Electron capture from hydrogen (n = 1) into Cl¹⁶⁺ (n = 11)

An electron in ℝ³ has H = −½Δ − 17/r_A − 1/r_B in atomic units, with A and B fixed R apart. In ξ = (r_A+r_B)/R and η = (r_B−r_A)/R, the level 11nσ of ClH¹⁷⁺ has axial angular momentum m = 0, no node in ξ and 10 nodes in η, and 12oσ has one more in η (the names are those of the united atom). How close do their energies E come for 17 ≤ R ≤ 27?

Bounds are rounded outwards (lower ones down, upper ones up). Percentages and the tables' bounds on the gap come from the printed numbers.

A's n = 11 parabolic state with n₁ = 0, n₂ = 10 has E ≈ −1.194 − 1/R − 165/(17R²) − 100.5/R³, and B's n = 1 state with n₂ = 0 has E ≈ −1/2 − 17/R. To order 1/R these uncertified curves meet at 16/(84/121) = 23.0, and with all their terms at 22.1. Their combinations have 10 + 0 = 10 or 11 nodes in η.

With E = −2p²/R², 2r_Ar_B(H−E) is the sum of X = −∂(ξ²−1)∂ + p²(ξ²−1) − 18Rξ on ξ > 1 and Y = −∂(1−η²)∂ + p²(1−η²) − 16Rη on |η| < 1. Both levels use X's lowest eigenvalue α, with Y's eleventh or twelfth β. Those never coincide, so 11nσ and 12oσ can't cross. As α + β grows with p and vanishes at a level, the level is above a trial energy exactly when α + β > 0 there. On Laguerre and Legendre series, X and Y are diagonal plus a sum of squares. Dropping the squares beyond a cut gives exact floors under α and β, and zeroing the coefficients beyond it gives ceilings.
At R = 21.89 and p = 17.51, 11nσ has α ≤ −371.3 and β ≤ 371.2, so α + β ≤ −0.1, and 12oσ has α ≥ −371.34 and β ≥ 371.43, so α + β ≥ 0.09. In Y, 306.6(1−η²) − 350.2η crests at η = −0.57 with the value 406.6, 35.4 above 11nσ's β ≈ 371.2, so the electron has to tunnel from B to A.

At 21.89, cuts at N Laguerre and L Legendre terms give:
N | L | 11nσ | 12oσ | apart by at least | time
2 | 21 | [−3.70, −1.26] | [−2.70, −1.09] | overlap | 20 ms
3 | 24 | [−2.33, −1.27] | [−1.84, −1.19] | overlap | 20 ms
3 | 27 | [−1.319, −1.279] | [−1.285, −1.260] | overlap | 20 ms
3 | 30 | [−1.2859, −1.2805] | [−1.2835, −1.2778] | overlap | 30 ms
4 | 33 | [−1.28115, −1.28108] | [−1.27859, −1.27852] | 0.00249 | 30 ms
5 | 36 | [−1.28110, −1.28109] | [−1.27854, −1.27853] | 0.00255 | 30 ms

From 17 to 27 the two trade places. The last column has each one's probability (uncertified) of being on B's side of the crest in Y's potential.
R | 11nσ | 12oσ | gap ≤ | on B
17 | [−1.51, −1.50] | [−1.34, −1.33] | 0.18 | 0.95, 0.07
21.7 | [−1.2871, −1.2870] | [−1.2811, −1.2810] | 0.0061 | 0.93, 0.07
21.8 | [−1.2836, −1.2835] | [−1.2800, −1.2799] | 0.0037 | 0.82, 0.17
21.89 | [−1.281092, −1.281091] | [−1.278536, −1.278535] | 0.00256 | 0.46, 0.54
21.95 | [−1.2801, −1.2800] | [−1.2770, −1.2769] | 0.0032 | 0.19, 0.81
22.1 | [−1.2786, −1.2785] | [−1.2721, −1.2720] | 0.0066 | 0.03, 0.97
27 | [−1.26, −1.25] | [−1.14, −1.13] | 0.13 | <0.01, >0.99

A table says nothing between its rows, but the product RE falls as R grows, by the virial theorem. So on a stretch [x, y] the gap is at least (y × 12oσ's floor at y − x × 11nσ's ceiling at x)/y. For instance,
on [24.8, 27], (24.8×1.26 − 27×1.14)/27 ≥ 0.0173;
on [23.6, 24.8], (23.6×1.268 − 24.8×1.188)/24.8 ≥ 0.0186;
on [22.86, 23.6], (22.86×1.273 − 23.6×1.223)/23.6 ≥ 0.0100;
on [21.91, 21.935], (21.91×1.2806 − 21.935×1.2774)/21.935 ≥ 0.00174;
on [21.888, 21.91], (21.888×1.2811 − 21.91×1.2781)/21.91 ≥ 0.00171;
on [21.865, 21.888], (21.865×1.2816 − 21.888×1.2786)/21.888 ≥ 0.00165;
on [18.5, 20.16], (18.5×1.425 − 20.16×1.296)/20.16 ≥ 0.0116;
on [17, 18.5], (17×1.5 − 18.5×1.32)/18.5 ≥ 0.0583.
21 stretches prove a gap of at least 0.00150, 41 stretches (1.4 s) prove 0.00240, and 67 stretches (2.3 s) prove 0.00251. So the least gap is in [0.00251, 0.00256], which fixes it to 2.0%; its top end is 0.51% of hydrogen's n = 1 binding energy.

The slopes of the two series differ by 16/R² − 19.4/R³ − 301/R⁴ = 0.0302 at R = 21.9. With that, Landau–Zener theory (no bound) gives even odds of capture in one passage at the radial speed π(0.00256)²/(2 ln 2 × 0.0302) = 0.00049.